The curvature of the energy in N for atoms coupled to cavities on a star with four arms

The bonds ⟨ij⟩ are 1–2, 1–3, 1–4, 1–5. N bosonic excitations hop by −Σ t(bᵢ†bⱼ + bⱼ†bᵢ). On sites 2, 3, 4 and 5 a two-level atom holds at most one, at energy δ, and elsewhere a cavity holds any number, at energy 0. With E(N) the lowest eigenvalue, is G = E(N + 1) + E(N − 1) − 2E(N) positive?
  (a) N = 3; t = 3; δ = −8
  (b) N = 3; t = 1; δ = −3

Bounds are rounded outwards (lower ones down, upper ones up). Percentages come from the rounded numbers as printed.

(a) Take N = 2. Use the symmetric wavefunction ψ of the N positions, labelled by the sites' occupations. A hop from a site with n bosons then carries a factor n. No off-diagonal element is positive, so by Perron–Frobenius some ground state is nonnegative and has every symmetry. Up to the site permutations (2 3 4 5) and (2 3), the amplitudes (with their weights) are ψ₁ on 20000 (1), ψ₂ on 11000 (8), ψ₃ on 01100 (12). The weight w counts the configurations that share an amplitude, times N!/Π nᵢ!. H is symmetric for the squared norm Σ wψ², and ⟨H⟩ = Σ wψ(Hψ)/Σ wψ². On the amplitudes, H acts as
  (Hψ)₁ = −24ψ₂
  (Hψ)₂ = −3ψ₁ − 8ψ₂ − 9ψ₃
  (Hψ)₃ = −6ψ₂ − 16ψ₃
For any positive ψ, the lowest level is a weighted average of the entry-by-entry ratios Hψ/ψ, as the overlap of ψ with that nonnegative ground state shows. So the least ratio is a lower bound (Barta), while ⟨H⟩ is an upper bound. ψ = (32, 28, 31) gives Hψ = (−672, −599, −664), with ratios of about −21, −21.39, −21.42. The least gives E(2) ≥ −664/31 ≥ −21.4194, and ⟨H⟩ = (−21504 − 134176 − 247008)/(1024 + 6272 + 11532) ≤ −21.3877.

Take N = 3. The amplitudes (with their weights) are ψ₁ on 30000 (1), ψ₂ on 21000 (12), ψ₃ on 11100 (36), ψ₄ on 01110 (24). Now
  (Hψ)₁ = −36ψ₂
  (Hψ)₂ = −3ψ₁ − 8ψ₂ − 18ψ₃
  (Hψ)₃ = −6ψ₂ − 16ψ₃ − 6ψ₄
  (Hψ)₄ = −9ψ₃ − 24ψ₄
ψ = (30, 25, 26, 37) gives Hψ = (−900, −758, −788, −1122), with ratios of about −30, −30.32, −30.31, −30.32. The least gives E(3) ≥ −1122/37 ≥ −30.3244, and ⟨H⟩ = (−27000 − 227400 − 737568 − 996336)/(900 + 7500 + 24336 + 32856) ≤ −30.3132.

Take N = 4. The amplitudes (with their weights) are ψ₁ on 40000 (1), ψ₂ on 31000 (16), ψ₃ on 21100 (72), ψ₄ on 11110 (96), ψ₅ on 01111 (24). Now
  (Hψ)₁ = −48ψ₂
  (Hψ)₂ = −3ψ₁ − 8ψ₂ − 27ψ₃
  (Hψ)₃ = −6ψ₂ − 16ψ₃ − 12ψ₄
  (Hψ)₄ = −9ψ₃ − 24ψ₄ − 3ψ₅
  (Hψ)₅ = −12ψ₄ − 32ψ₅
ψ = (17, 13, 12, 15, 32) gives Hψ = (−624, −479, −450, −564, −1204), with ratios of about −36.71, −36.85, −37.5, −37.6, −37.625. The least gives E(4) ≥ −301/8 = −37.625, and ⟨H⟩ = (−10608 − 99632 − 388800 − 812160 − 924672)/(289 + 2704 + 10368 + 21600 + 24576) ≤ −37.5543.

Hence G ≥ −37.625 − 21.4194 − 2·(−30.3132) = 1.582 and G ≤ −37.5543 − 21.3877 − 2·(−30.3244) = 1.7068, a range of 7.4% of the uncertified numerical value 1.682. So G > 0, and at any chemical potential μ strictly between −8.8938 and −7.3118, E − μN is lower at N = 3 than at 2 or 4.

(b) Take N = 2. Up to the site permutations (2 3 4 5) and (2 3), the amplitudes (with their weights) are ψ₁ on 20000 (1), ψ₂ on 11000 (8), ψ₃ on 01100 (12). Now
  (Hψ)₁ = −8ψ₂
  (Hψ)₂ = −ψ₁ − 3ψ₂ − 3ψ₃
  (Hψ)₃ = −2ψ₂ − 6ψ₃
ψ = (16, 15, 18) gives Hψ = (−120, −115, −138), with ratios of about −7.5, −7.67, −7.67. The least gives E(2) ≥ −23/3 ≥ −7.6667, and ⟨H⟩ = (−1920 − 13800 − 29808)/(256 + 1800 + 3888) = −5691/743 ≤ −7.6594.

Take N = 3. The amplitudes (with their weights) are ψ₁ on 30000 (1), ψ₂ on 21000 (12), ψ₃ on 11100 (36), ψ₄ on 01110 (24). Now
  (Hψ)₁ = −12ψ₂
  (Hψ)₂ = −ψ₁ − 3ψ₂ − 6ψ₃
  (Hψ)₃ = −2ψ₂ − 6ψ₃ − 2ψ₄
  (Hψ)₄ = −3ψ₃ − 9ψ₄
ψ = (9, 8, 9, 14) gives Hψ = (−96, −87, −98, −153), with ratios of about −10.67, −10.875, −10.89, −10.93. The least gives E(3) ≥ −153/14 ≥ −10.9286, and ⟨H⟩ = (−864 − 8352 − 31752 − 51408)/(81 + 768 + 2916 + 4704) ≤ −10.9075.

Take N = 4. The amplitudes (with their weights) are ψ₁ on 40000 (1), ψ₂ on 31000 (16), ψ₃ on 21100 (72), ψ₄ on 11110 (96), ψ₅ on 01111 (24). Now
  (Hψ)₁ = −16ψ₂
  (Hψ)₂ = −ψ₁ − 3ψ₂ − 9ψ₃
  (Hψ)₃ = −2ψ₂ − 6ψ₃ − 4ψ₄
  (Hψ)₄ = −3ψ₃ − 9ψ₄ − ψ₅
  (Hψ)₅ = −4ψ₄ − 12ψ₅
ψ = (10, 8, 8, 11, 27) gives Hψ = (−128, −106, −108, −150, −368), with ratios of about −12.8, −13.25, −13.5, −13.64, −13.63. The least gives E(4) ≥ −150/11 ≥ −13.6364, and ⟨H⟩ = (−1280 − 13568 − 62208 − 158400 − 238464)/(100 + 1024 + 4608 + 11616 + 17496) ≤ −13.6011.

Hence G ≥ −13.6364 − 7.6667 − 2·(−10.9075) = 0.5119 and G ≤ −13.6011 − 7.6594 − 2·(−10.9286) = 0.5967, a range of 15% of the numerical value 0.553. So G > 0, and at any chemical potential μ strictly between −3.2408 and −2.7289, E − μN is lower at N = 3 than at 2 or 4.